Order of two Bloch levels at M in a hexagonal lattice with plane group p6mm

A particle in the infinite continuum has H = −∇² + V, with

V = 0.6 C₁ − 0.4 C₂
C₁ = cos x + cos y + cos(x − y)
C₂ = cos(3x − 2y) + cos(3x − y) + cos(2x − 3y) + cos(2x + y) + cos(x − 3y) + cos(x + 2y)

The coordinates are the phases bᵢ·r of the cell's reciprocal basis, so ∇² = ∂x² + ∂x∂y + ∂y², with energies in units of ħ²b₁²/2m. Reciprocal vectors G = (h, j) have integer entries, and |G|² = h² + hj + j².

At Bloch vector k = (1/2, 0), sector A is even under (x, y) → (−x, −x + y) and (−x, −y). Sector B is even under (x, x − y), and odd under (−x, −x + y). Bound their lowest levels, E_A and E_B, and Δ = E_B − E_A.

Bounds are rounded outwards (lower ones down, upper ones up). Percentages, and bounds on Δ for this V, come from the printed numbers.

Term by term V ≥ −(0.6×3 + 0.4×6) = −4.2, and subdividing the cell proves V ≥ v = −1.73.

Sector A has symmetrized waves of kinetic energy 0.25, 0.75, 1.75, …, of which 14 are needed.

function | kinetic energy t | mean square
f₁ = cos(x/2) | 0.25 | 1/2
f₂ = cos(x/2 − y) | 0.75 | 1/2
f₃ = cos(3x/2 − y) + cos(x/2 + y) | 1.75 | 1
f₄ = cos(3x/2) | 2.25 | 1/2
f₅ = cos(3x/2 − 2y) + cos(x/2 − 2y) | 3.25 | 1
f₆ = cos(5x/2 − y) + cos(3x/2 + y) | 4.75 | 1
f₇ = cos(5x/2 − 2y) + cos(x/2 + 2y) | 5.25 | 1
f₈ = cos(5x/2) | 6.25 | 1/2
f₉ = cos(3x/2 − 3y) | 6.75 | 1/2
f₁₀ = cos(5x/2 − 3y) + cos(x/2 − 3y) | 7.75 | 1
f₁₁ = cos(7x/2 − 2y) + cos(3x/2 + 2y) | 9.25 | 1
f₁₂ = cos(7x/2 − y) + cos(5x/2 + y) | 9.75 | 1
f₁₃ = cos(7x/2 − 3y) + cos(x/2 + 3y) | 10.75 | 1
f₁₄ = cos(5x/2 − 4y) + cos(3x/2 − 4y) | 12.25 | 1

C₁f₁ = (1/2) f₁ + f₂ + (1/2) f₃ + (1/2) f₄
C₂f₁ = (1/2) f₆ + (1/2) f₇ + f₉ + (1/2) f₁₀ + (1/2) f₁₁ + (1/2) f₁₂
Vf₁ = 0.3 f₁ + 0.6 f₂ + 0.3 f₃ + 0.3 f₄ − 0.2 f₆ − 0.2 f₇ − 0.4 f₉ − 0.2 f₁₀ − 0.2 f₁₁ − 0.2 f₁₂
C₁f₂ = f₁ + (1/2) f₃ + (1/2) f₅
C₂f₂ = (1/2) f₅ + (1/2) f₆ + f₈ + (1/2) f₁₁ + (1/2) f₁₃ + (1/2) f₁₄
Vf₂ = 0.6 f₁ + 0.3 f₃ + 0.1 f₅ − 0.2 f₆ − 0.4 f₈ − 0.2 f₁₁ − 0.2 f₁₃ − 0.2 f₁₄

So f₁ has energy θ = 0.25 + 0.3 = 0.55, and squared couplings (after normalization) w₂ = 0.6² = 0.36, w₃ = 0.3²×2 = 0.18, w₄ = 0.3² = 0.09, w₆ = 0.2²×2 = 0.08, w₇ = 0.2²×2 = 0.08, w₉ = 0.4² = 0.16, w₁₀ = 0.2²×2 = 0.08, w₁₁ = 0.2²×2 = 0.08 and w₁₂ = 0.2²×2 = 0.08. Orthogonal to f₁ and f₂, H ≥ t + v ≥ 1.75 − 1.73 = 0.02. So E = −0.28 is a lower bound if the Schur complement of H − E on f₁ and f₂ is nonnegative. Each other function lowers that by at most the product of its couplings over t + v − E, which leaves 1/2 × [[a, b], [b, c]], with
a = 0.83 − 0.18/0.3 − 0.09/0.8 − 0.08/3.3 − 0.08/3.8 − 0.16/5.3 − 0.08/6.3 − 0.08/7.8 − 0.08/8.3 ≥ 0.009
c = 1.03 − 0.18/0.3 − 0.02/1.8 − 0.08/3.3 − 0.16/4.8 − 0.08/7.8 − 0.08/9.3 − 0.08/10.8 ≥ 0.335
|b| = |0.6 − 0.18/0.3 − 0.08/3.3 − 0.08/7.8| ≤ 0.035
As a > 0 and ac ≥ b², E_A ≥ −0.28. From above, f₁ + u f₂ has energy (0.55 + 1.2 u + 0.75 u²)/(1 + u²), and u = −0.85 gives E_A ≤ 0.05.

Sector B starts at t = 0.25, 1.75, 2.25, …, of which 14 are needed.

function | t | mean square
g₁ = sin(x/2) | 0.25 | 1/2
g₂ = sin(3x/2 − y) + sin(x/2 + y) | 1.75 | 1
g₃ = sin(3x/2) | 2.25 | 1/2
g₄ = sin(3x/2 − 2y) − sin(x/2 − 2y) | 3.25 | 1
g₅ = sin(5x/2 − y) + sin(3x/2 + y) | 4.75 | 1
g₆ = sin(5x/2 − 2y) + sin(x/2 + 2y) | 5.25 | 1
g₇ = sin(5x/2 − 3y) − sin(x/2 − 3y) | 7.75 | 1
g₈ = sin(7x/2 − 2y) + sin(3x/2 + 2y) | 9.25 | 1
g₉ = sin(7x/2 − y) + sin(5x/2 + y) | 9.75 | 1
g₁₀ = sin(7x/2) | 12.25 | 1/2
g₁₁ = sin(5x/2 − 4y) − sin(3x/2 − 4y) | 12.25 | 1
g₁₂ = sin(7x/2 − 4y) − sin(x/2 − 4y) | 14.25 | 1
g₁₃ = sin(9x/2 − 2y) + sin(5x/2 + 2y) | 15.25 | 1
g₁₄ = sin(9x/2 − 3y) + sin(3x/2 + 3y) | 15.75 | 1

C₁g₁ = −(1/2) g₁ + (1/2) g₂ + (1/2) g₃
C₂g₁ = −(1/2) g₅ − (1/2) g₆ + (1/2) g₇ + (1/2) g₈ + (1/2) g₉
Vg₁ = −0.3 g₁ + 0.3 g₂ + 0.3 g₃ + 0.2 g₅ + 0.2 g₆ − 0.2 g₇ − 0.2 g₈ − 0.2 g₉
C₁g₂ = g₁ + g₃ + (1/2) g₄ + (1/2) g₅ + (1/2) g₆
C₂g₂ = −(1/2) g₂ − g₃ + (1/2) g₄ − (1/2) g₇ + (1/2) g₉ + g₁₀ + (1/2) g₁₁ + (1/2) g₁₂ + (1/2) g₁₃ + (1/2) g₁₄
Vg₂ = 0.6 g₁ + 0.2 g₂ + g₃ + 0.1 g₄ + 0.3 g₅ + 0.3 g₆ + 0.2 g₇ − 0.2 g₉ − 0.4 g₁₀ − 0.2 g₁₁ − 0.2 g₁₂ − 0.2 g₁₃ − 0.2 g₁₄

Here θ = 0.25 − 0.3 = −0.05, and w₂ = 0.3²×2 = 0.18, w₃ = 0.3² = 0.09, w₅ = 0.2²×2 = 0.08, w₆ = 0.2²×2 = 0.08, w₇ = 0.2²×2 = 0.08, w₈ = 0.2²×2 = 0.08 and w₉ = 0.2²×2 = 0.08. Keeping g₁ and g₂, with E = −0.253 below 2.25 − 1.73:
a = 0.203 − 0.09/0.773 − 0.08/3.273 − 0.08/3.773 − 0.08/6.273 − 0.08/7.773 − 0.08/8.273 ≥ 0.0082
c = 4.406 − 1/0.773 − 0.02/1.773 − 0.18/3.273 − 0.18/3.773 − 0.08/6.273 − 0.08/8.273 − 0.24/10.773 − 0.08/12.773 − 0.08/13.773 − 0.08/14.273 ≥ 2.9359
|b| = |0.6 − 0.3/0.773 − 0.12/3.273 − 0.12/3.773 + 0.08/6.273 − 0.08/8.273| ≤ 0.1466
As a > 0 and ac ≥ b², E_B ≥ −0.253. From above, g₁ + u g₂ has energy (−0.05 + 1.2 u + 3.9 u²)/(1 + 2 u²), and u = −0.14 gives E_B ≤ −0.136.

So far −0.303 ≤ Δ ≤ 0.144, which leaves the order open. Now let P project on a sector's n functions of least kinetic energy, listed above or not. Ritz's upper bound ignores the rest. Schur's lower bound keeps the couplings to them, but lowers V to −1.73 among them. Aronszajn's lowers W = V + 1.73 ≥ 0 to WP(PWP)⁻¹PW, and also bounds the second level, which Temple's inequality needs.

sector | n | Ritz (upper) | Schur | Aronszajn | Temple | (upper − best lower)/splitting | time
A | 1 | 0.55 | −1.23 | −1.04 | no bound | 994% | 3 ms
A | 3 | 0.04 | −0.12 | −0.11 | −0.77 | 94% | 3 ms
A | 7 | 0.005 | −0.045 | −0.042 | −0.441 | 29% | 3 ms
A | 16 | −0.03497 | −0.03529 | −0.03528 | −0.04204 | 0.19% | 3 ms
A | 36 | −0.0352494 | −0.0352512 | −0.0352512 | −0.0353329 | 0.0011% | 5 ms
B | 1 | −0.05 | −0.54 | −0.45 | −2.14 | 250% | 3 ms
B | 3 | −0.147 | −0.207 | −0.204 | −0.375 | 36% | 2 ms
B | 7 | −0.165 | −0.202 | −0.200 | −0.341 | 22% | 3 ms
B | 16 | −0.19509 | −0.19527 | −0.19526 | −0.19710 | 0.11% | 3 ms
B | 36 | −0.19524772 | −0.19524795 | −0.19524795 | −0.19525356 | 0.00014% | 5 ms

Hence −0.15999855 ≤ Δ ≤ −0.15999652, and B is lower. Among all the levels at this k (uncertified), E_A is band 2 and E_B is band 1.

First-order perturbation theory gives Δ = −0.6. Second order gives 0.55 − 0.36/0.5 − 0.18/1.5 − 0.09/2 − 0.08/4.5 − 0.08/5 − 0.16/6.5 − 0.08/7.5 − 0.08/9 − 0.08/9.5 ≈ −0.421 for A, which is provably too low, by about 241% of |Δ|. For B it gives −0.05 − 0.18/1.5 − 0.09/2 − 0.08/4.5 − 0.08/5 − 0.08/7.5 − 0.08/9 − 0.08/9.5 ≈ −0.277, which is provably too low, by about 51% of |Δ|.

By Hellmann–Feynman, ⟨C⟩ is a level's slope in that term's amplitude. The means in the converged states are uncertified, and the last column is proved.

term | mean in f₁ | in state A | in g₁ | in state B | Δ without the term
C₁ | 1/2 | −0.73 | −1/2 | −0.74 | [0.0333, 0.0334]
C₂ | 0 | 0.26 | 0 | 0.24 | [−0.162, −0.161]

Removing C₁ reverses the order.